Temple's bound with a proved gap for a 16-site piece of the square lattice in the Hubbard model

The sites, with one orbital each, lie on a square grid:

     1
 2   3
 4   5   6   7   8
 9  10      11  12
    13  14  15  16

The 20 nearest-neighbour bonds are 2–3, 4–5–6–7–8, 9–10, 11–12, 13–14–15–16, 1–3, 2–4, 3–5, 4–9, 5–10, 7–11, 8–12, 10–13, 11–15 and 12–16. The Hamiltonian is H = −t Σ hᵢⱼ + U Σ nᵢ↑nᵢ↓, where hᵢⱼ = Σσ (c†ᵢσ cⱼσ + h.c.) hops along a bond. Here t = 1 and U = 3, so energies are in units of t.

With four electrons and total spin 0, this finite lattice model has 5,440 multiplets, with energies E₀ ≤ E₁ ≤ …. We bound E₀ from both sides, using only products of the Hamiltonian with vectors.

Bounds are rounded outwards: lower ones (including Temple's ρ) down, and upper ones (the mean energies) up. Differences and percentages come from the printed numbers.

Temple's inequality says that a state with mean energy m and variance σ² gives E₀ ≥ m − σ²/(ρ − m), provided that m < ρ ≤ E₁. It follows from ⟨(H − E₀)(H − ρ)⟩ ≥ 0. A Ritz value for E₁ is an upper bound, so it can't serve as ρ. But the repulsion is positive, so no level Eⱼ falls as U grows, and at U = 0 all are known. The one-electron levels are ±2.7014, ±2.4746, ±1.6949, ±1.3714, ±1.0459, ±0.6678, ±0.5022 and ±0.1835. Listing their occupations from the lowest up, the free singlets begin:

level | occupations | energy
E₀ | 22 | −10.3520
E₁ | 211 | −9.5723
E₂ | 121 | −9.3455
E₃ | 2101 | −9.2488
E₄ | 1201 | −9.0220
E₅ | 21001 | −8.9233

The free E₁ gives ρ = −9.573, but at U = 3 the best trial state has m = −9.718216, which leaves little room. So start from E₂ ≥ −9.346 and raise U in steps, with the start and the steps planned from the numerical low spectrum up to the final U. Eⱼ ≥ x means that at most j levels lie below x, so finding i of them in a window under x leaves at most j − i below the window, there and at all larger U. Residuals verify each value to 10⁻⁴ (0.02 s in all, without the planning).

U | known | eigenvalues found below that | conclusion
0.9 | E₂ ≥ −9.346 | −9.3544 | E₁ ≥ −9.355

So ρ = −9.355 is valid at U = 3. The trial states are Lanczos vectors grown from the free ground singlet, which has Σ⟨nᵢ↑nᵢ↓⟩ = 0.0004 + 2×0.0084 + 0.0178 + 0.0334 + 0.0731 + 0.0044 + 0.0200 + 0.0110 + 0.0186 + 0.0526 + 0.0412 + 0.0008 + 0.0012 + 0.0236 + 0.0125 = 0.3274, and so m ≈ −10.3520 + 3×0.3274. The tridiagonal matrix begins with −9.37, −1.18, −0.38, 4.70, 0.48 on its diagonal and 1.57, 3.06, 5.65, 5.60 beside it. Lehmann's bound is Temple's for the vector of the same Krylov space that makes it highest. Widths are shares of the 0.349 that m gains in all.

Lanczos steps | m ≥ E₀ | σ² | ρ − m | Temple | width | Lehmann | width
0 | −9.369374 | 2.4496 | 0.014374 | −179.8 | 48834% | −179.8 | 48834%
1 | −9.658 | 0.308 | 0.303 | −10.68 | 293% | −10.58 | 264%
2 | −9.695 | 0.143 | 0.340 | −10.12 | 122% | −9.98 | 82%
3 | −9.708 | 0.0397 | 0.353 | −9.83 | 35% | −9.787 | 23%
4 | −9.7142 | 0.0201 | 0.3592 | −9.771 | 16% | −9.746 | 9.1%
6 | −9.71739 | 0.00338 | 0.36239 | −9.7268 | 2.7% | −9.7222 | 1.4%
8 | −9.71802 | 0.000746 | 0.36302 | −9.7201 | 0.60% | −9.71897 | 0.27%
10 | −9.71817 | 0.000184 | 0.36317 | −9.71868 | 0.15% | −9.71840 | 0.066%
12 | −9.71820886 | 0.0000353 | 0.36320886 | −9.718307 | 0.028% | −9.718256 | 0.014%
15 | −9.718216 | 0.0000024 | 0.363216 | −9.718223 | 0.0020% | −9.718220 | 0.0011%

Taking E₀ ≈ −9.718216, after two steps the upper bound is off by 0.023 and Temple's by 0.40. The inequality allows the admixed states to sit at ρ, 0.363 above E₀, while their typical excitation energy σ²/(m − E₀) is 0.143/0.023 ≈ 6.2. The numerical E₁ ≈ −9.043 in place of ρ would narrow Temple's last bracket by a factor of 1.86. Temple's last bound is −9.718223, and Lehmann's best gives −9.718220 ≤ E₀ ≤ −9.718216. This singlet is nondegenerate, with the next at least 0.363216 higher.